Bounds on ground-state correlations in the pair-hopping model on the chain of edge-sharing hexagons at n = 7/8

Spin-½ electrons move on an infinite one-dimensional lattice with sites A, B, C and D in each cell. Each cell's bonds, with the far end's cell offset in brackets, are of two types:
  α (legs): A–B, C–D, B–A(1), D–C(1), with t = 1, W = 2
  β (rungs): A–C, with t = 0.5, W = 0.5
Coordination numbers are 3 for A and C, and 2 for B and D.

  H = Σ_bonds [−t T_ij − W P_ij] + Σ_sites U d_i,

with T_ij = Σ_σ (c†_iσ c_jσ + h.c.), n_i = n_i↑ + n_i↓, d_i = n_i↑ n_i↓ and P_ij = c†_i↑ c†_i↓ c_j↓ c_j↑ + h.c. Here U = 2. There are n = 7/8 electrons per site, or 7/2 per cell, and e is the ground-state energy per site. What can be proved about ⟨d(A0)⟩ and ⟨n(A0)⟩ and about other local means, in any ground state averaged over the translations and point symmetries of H? Sites are named by position, so B1 is site B of cell 1.

Bounds and proved ranges are rounded outwards (lower ends down, upper ends up). Percentages and ratios come from the printed numbers.

Averaging also over spin rotations changes none of the means bounded here. The state's expectation values (moments) have the given density, and obey four more kinds of constraint. Minimizing and maximizing a mean over all symmetric moments that do so is a semidefinite program, whose dual certifies the range.

Positivity: ⟨O†O⟩ ≥ 0 for every O on one bond, and for all linear combinations of the following. Operators are taken from windows: those of radius 0 to 2, counted in bonds, around the sites A0 B0 A1 B1 hold 4, 8 and 14 sites. The largest supplies c_i; b_i. That of radius 1 supplies S_i; {n_i, n_i²}; c_i c_i; c†_i c_j; c_i c_j; ñ_i c_j; S_i c_j; c†_i c_j c_j. Here a pair i, j is a bond; ñ_i = n_i − 1; b_iσ = (2n_i,−σ − 1)c_iσ; S is the spin. Adjoints and all spin components are included. These involve 830 moments and give e ≥ −1.444.

Energy: a ground state lies below every trial state. Uncorrelated sites, filled at random so as to minimize just the on-site terms, have energy 0. A BCS state (on-site pair amplitudes up to 0.07) gives e ≤ −1.280. Matrix-product states of bond dimension 16, 40 and 100 give e ≤ −1.198, −1.287 and −1.311. So the moments' energy is held below −1.311.

Stationarity: ⟨[H, O]⟩ = 0 for every number-conserving O. A search among O of low degree gave eleven independent equations with no new moments, raising the bound to −1.443. An example follows. We write X_ij = Σ_σ (c†_iσ c_jσ + h.c.) n_i,−σ and R_kij = c†_k↑ c†_k↓ (c_i↓ c_j↑ + c_j↓ c_i↑) + h.c.
O = Σ_σ c†_iσ c_jσ − h.c., with i = B1, j = A1, gives after merging equivalent terms
  −2⟨n(A1)⟩ + 2⟨n(B1)⟩ − 4⟨X(A1,B1)⟩ + 4⟨X(B1,A1)⟩ + 0.5⟨T(B1,C1)⟩ − ⟨T(A1,A2)⟩ + ⟨T(B0,B1)⟩ + 0.5⟨R(C1,A1,B1)⟩ − 2⟨R(A1,B1,A2)⟩ + 2⟨R(B0,A1,B1)⟩ = 0.
From the best trial state's unrounded means these terms are about −1.84, 1.66, −2.20, 2.01, 0.01, −0.11, 0.30, 0.01, −0.09 and 0.25, which cancel to two decimals. Without stationarity, the moments found at the lowest and highest ⟨d(A0)⟩ make it 1.45 and −1.41.

Stability: the state is a ground state of H − μN for some chemical potential μ, so ⟨O†[H − μN, O]⟩ ≥ 0. This is imposed for linear combinations of one-site operators from the window of radius 1. Since μ is unknown, they have to conserve N. For Hermitian O it is the sum rule ⟨[O, [H, O]]⟩ ≥ 0:
  O = n(A0) gives 2⟨T(A0,B0)⟩ + 16⟨P(A0,B0)⟩ + 0.5⟨T(A0,C0)⟩ + 2⟨P(A0,C0)⟩ ≥ 0;
  O = d(A0) gives 4⟨P(A0,B0)⟩ + 2⟨X(A0,B0)⟩ + 0.5⟨P(A0,C0)⟩ + 0.5⟨X(A0,C0)⟩ ≥ 0;
  O = Sᶻ(A0) gives 0.5⟨T(A0,B0)⟩ + 0.125⟨T(A0,C0)⟩ ≥ 0.

The table has the proved ranges as constraints are added, and then as some are weakened again.
constraints | ⟨d(A0)⟩ | ⟨n(A0)⟩ | seconds
single bonds and energy | 0.002 to 0.699 | 0.261 to 1.506 | <0.1
positivity and energy | 0.100 to 0.452 | 0.621 to 1.171 | 2
+ stationarity | 0.152 to 0.369 | 0.746 to 1.050 | 2
+ stability | 0.152 to 0.369 | 0.746 to 1.050 | 2
all four, with the mean-field ceiling −1.280 | 0.140 to 0.383 | 0.724 to 1.068 | 2
no energy ceiling | 0.000 to 0.670 | 0.263 to 1.486 | 3
no energy ceiling and no stability | 0.000 to 0.712 | 0.213 to 1.529 | 2
For ⟨d(A0)⟩, stationarity narrows the range by 38%. With no ceiling it is 3.1 times as wide, and there stability cuts 5.9% of the range. For ⟨n(A0)⟩, stationarity narrows the range by 45%. With no ceiling it is 4.0 times as wide, and there stability cuts 7.1% of the range.

With all constraints, the proved ranges are these, beside uncertified values.
mean | bonds apart | proved range | best trial state | mean field
⟨n(A0)⟩ | 0 | 0.746 to 1.050 | 0.919 | 0.893
⟨n(B0)⟩ | 0 | 0.700 to 1.004 | 0.831 | 0.857
⟨d(A0)⟩ | 0 | 0.152 to 0.369 | 0.246 | 0.205
⟨d(B0)⟩ | 0 | 0.134 to 0.359 | 0.213 | 0.188
⟨T(A0,C0)⟩ | 1 | −0.362 to 0.900 | 0.471 | 0.377
⟨T(A0,B0)⟩ | 1 | 0.866 to 1.270 | 1.163 | 1.226
⟨T(A0,A1)⟩ | 2 | −0.309 to 0.516 | 0.112 | 0.188
⟨S(A0)·S(C0)⟩ | 1 | −0.226 to 0.100 | −0.026 | −0.014
⟨S(A0)·S(B0)⟩ | 1 | −0.221 to −0.055 | −0.127 | −0.141
⟨S(B0)·S(B1)⟩ | 2 | −0.247 to 0.234 | −0.010 | −0.009
⟨S(A0)·S(A1)⟩ | 2 | −0.194 to 0.184 | −0.002 | −0.005
⟨n(A0) n(C0)⟩ | 1 | 0.383 to 1.255 | 0.812 | 0.781
⟨n(A0) n(B0)⟩ | 1 | 0.339 to 0.666 | 0.549 | 0.578
⟨n(B0) n(C0)⟩ | 2 | 0.401 to 1.136 | 0.760 | 0.765
⟨P(A0,B0)⟩ | 1 | 0.178 to 0.486 | 0.270 | 0.198
⟨P(A0,C0)⟩ | 1 | −0.304 to 0.434 | 0.076 | 0.028

The sign of the spin correlation is antiferromagnetic for ⟨S(A0)·S(B0)⟩, and left open for ⟨S(A0)·S(C0)⟩, ⟨S(B0)·S(B1)⟩ and ⟨S(A0)·S(A1)⟩. The ranges exclude none of the mean-field values. The energy itself is known to 10% of the 1.311 gained over the uncorrelated sites: −1.443 ≤ e ≤ −1.311.